A particle in a floor plan of twelve rectangles

· A B C
D E F G
H I J ·
K L · ·

The columns are 2, 2, 1 and 2 wide, and the rows, from the top, 4, 4, 3 and 4 high. Bound the lowest eigenvalue λ of the continuum −∇² in the lettered region, with ψ = 0 on its walls. How much does λ rise when one rectangle is removed?

Bounds, including those on each rise, are rounded outwards (lower ones down, upper ones up). Gaps and rises come from the printed bounds.

Enlarging the region lowers λ, so the enclosing 7×15 box gives λ ≥ π²(1/49 + 1/225) ≥ 0.2452. Rounding it into a disc of the same area 79 also lowers it (Faber–Krahn), so λ ≥ 2.4048²π/79 ≥ 0.2299. Along a wall-to-wall chord of length ℓ, the kinetic energy is at least π²/ℓ² per unit probability. Summed over the axis-parallel chords through a point, 1/ℓ² is 1/225 + 1/49 = 274/11025 in E; 1/121 + 1/49 = 170/5929 in D and F; 1/64 + 1/49 = 113/3136 in G; 1/225 + 1/25 = 2/45 in A and I; 1/121 + 1/25 = 146/3025 in B, H and J; 1/64 + 1/25 = 89/1600 in C; and no less in K and L. So λ ≥ 274π²/11025 ≥ 0.2452.

The inscribed 5×8 rectangle ABCEFG gives λ ≤ 89π²/1600 ≤ 0.5490. A better trial state mixes the normalized ground states of four rectangles, each extended by zero: u₁ on ABCEFG (5×8, level 0.5490), u₂ on DEFHIJ (5×7, level 0.5963), u₃ on DEHIKL (4×11, level 0.6985) and u₄ on DEFG (7×4, level 0.8183). Where they overlap, (∫uᵢuⱼ, ∫∇uᵢ·∇uⱼ) is (0.182, −0.0391) for u₁u₂; (0.0502, −0.0496) for u₁u₃; (0.515, 0.184) for u₁u₄; (0.721, 0.344) for u₂u₃; (0.598, 0.242) for u₂u₄; (0.280, 0.0794) for u₃u₄. These are rounded to the safe side, and ψ = 10u₁ + 7u₂ + 2u₃ + 2u₄ has ∫ψ² ≥ 244.26 and ∫|∇ψ|² ≤ 107.1311, so λ ≤ 0.4386.

Hersch's method gives each shared edge its own number p, and adds p∫ψ² over that edge to the energy on one side and −p∫ψ² on the other, which changes nothing in total. Each rectangle then separates into intervals with these Robin coefficients at their ends (∞ at walls), and λ is at least the lowest rectangle's level. The table gives each interval's two coefficients and its ground state, with rounded constants and coordinates measured within the rectangle, and adds up the exact levels, each rounded down.

rectangle | x ends: ground state | y ends: ground state | level ≥
A | (∞, −0.11): sin(0.708x) | (−0.41, ∞): sinh(0.369(4−y)) | 0.501 − 0.137 = 0.364
B | (0.11, 0.25): cos(0.587x − 0.19) | (−0.22, ∞): sin(0.148(4−y)) | 0.345 + 0.021 = 0.366
C | (−0.25, ∞): sin(0.583(2−x)) | (−0.22, ∞): sin(0.148(4−y)) | 0.339 + 0.021 = 0.360
D | (∞, −0.41): sin(0.361x) | (0.2, ∞): sin(0.490(4−y)) | 0.130 + 0.239 = 0.369
E | (0.41, 0.13): cos(0.483x − 0.70) | (0.23, 0.41): cos(0.357y − 0.57) | 0.233 + 0.127 = 0.360
F | (−0.13, 0.42): cos(0.463x + 0.27) | (0.62, 0.22): sin(0.384y + 0.55) | 0.214 + 0.147 = 0.361
G | (−0.42, ∞): sin(0.341(2−x)) | (∞, 0.22): sin(0.497y) | 0.116 + 0.246 = 0.362
H | (∞, −0.22): sin(0.613x) | (0.41, −0.2): sinh(0.0996y + 0.25) | 0.375 − 0.010 = 0.365
I | (0.22, 0.75): cos(0.614x − 0.34) | (0.61, −0.23): sinh(0.0995y + 0.16) | 0.377 − 0.010 = 0.367
J | (−0.75, ∞): sin(0.845(1−x)) | (∞, −0.62): sinh(0.584y) | 0.713 − 0.341 = 0.372
K | (∞, −0.11): sin(0.708x) | (∞, −0.41): sinh(0.369y) | 0.501 − 0.137 = 0.364
L | (0.11, ∞): sin(0.850(2−x)) | (∞, −0.61): sinh(0.600y) | 0.722 − 0.361 = 0.361

Hence λ ≥ 0.360, set by C and E. Subdividing tightens this. Each row below uses the optimal p on its grid for the lower bound, and Rayleigh–Ritz with piecewise biquadratic functions for the upper one. Graded parts grow as 1:3:5:… from both ends.

parts per side | numbers p | functions | lower | upper | gap/upper | time
1 | 16 | 33 | 0.363 | 0.405 | 10% | 8 ms
2 equal | 80 | 161 | 0.378 | 0.400 | 5.5% | 20 ms
4 equal | 352 | 705 | 0.3877 | 0.3975 | 2.5% | 50 ms
8 equal | 1472 | 2945 | 0.3924 | 0.3967 | 1.1% | 0.2 s
8 graded | 1472 | 2945 | 0.3940 | 0.3963 | 0.58% | 0.2 s
16 graded | 6016 | 12033 | 0.39556 | 0.39620 | 0.16% | 0.9 s

The certificate's 0.360 closes 76% of the gap between the chords' 0.2452 and the upper bound 0.39620.

Removing a rectangle can only raise λ. The same method encloses the new level, here for seven of the rectangles, favouring the well-occupied ones, beside the (uncertified) probability that each held before. Rises are measured from [0.39556, 0.39620].

removed | probability | lower | upper | rise
B | 5.2% | 0.4609 | 0.4622 | 16% to 17%
D | 8.5% | 0.5283 | 0.5288 | 33% to 34%
E | 37% | 0.7512 | 0.7524 | 89% to 91%
F | 16% | 0.6180 | 0.6192 | 55% to 57%
H | 4.5% | 0.4516 | 0.4529 | 13% to 15%
I | 10% | 0.4814 | 0.4824 | 21% to 22%
J | 0.9% | 0.4465 | 0.4479 | 12% to 14%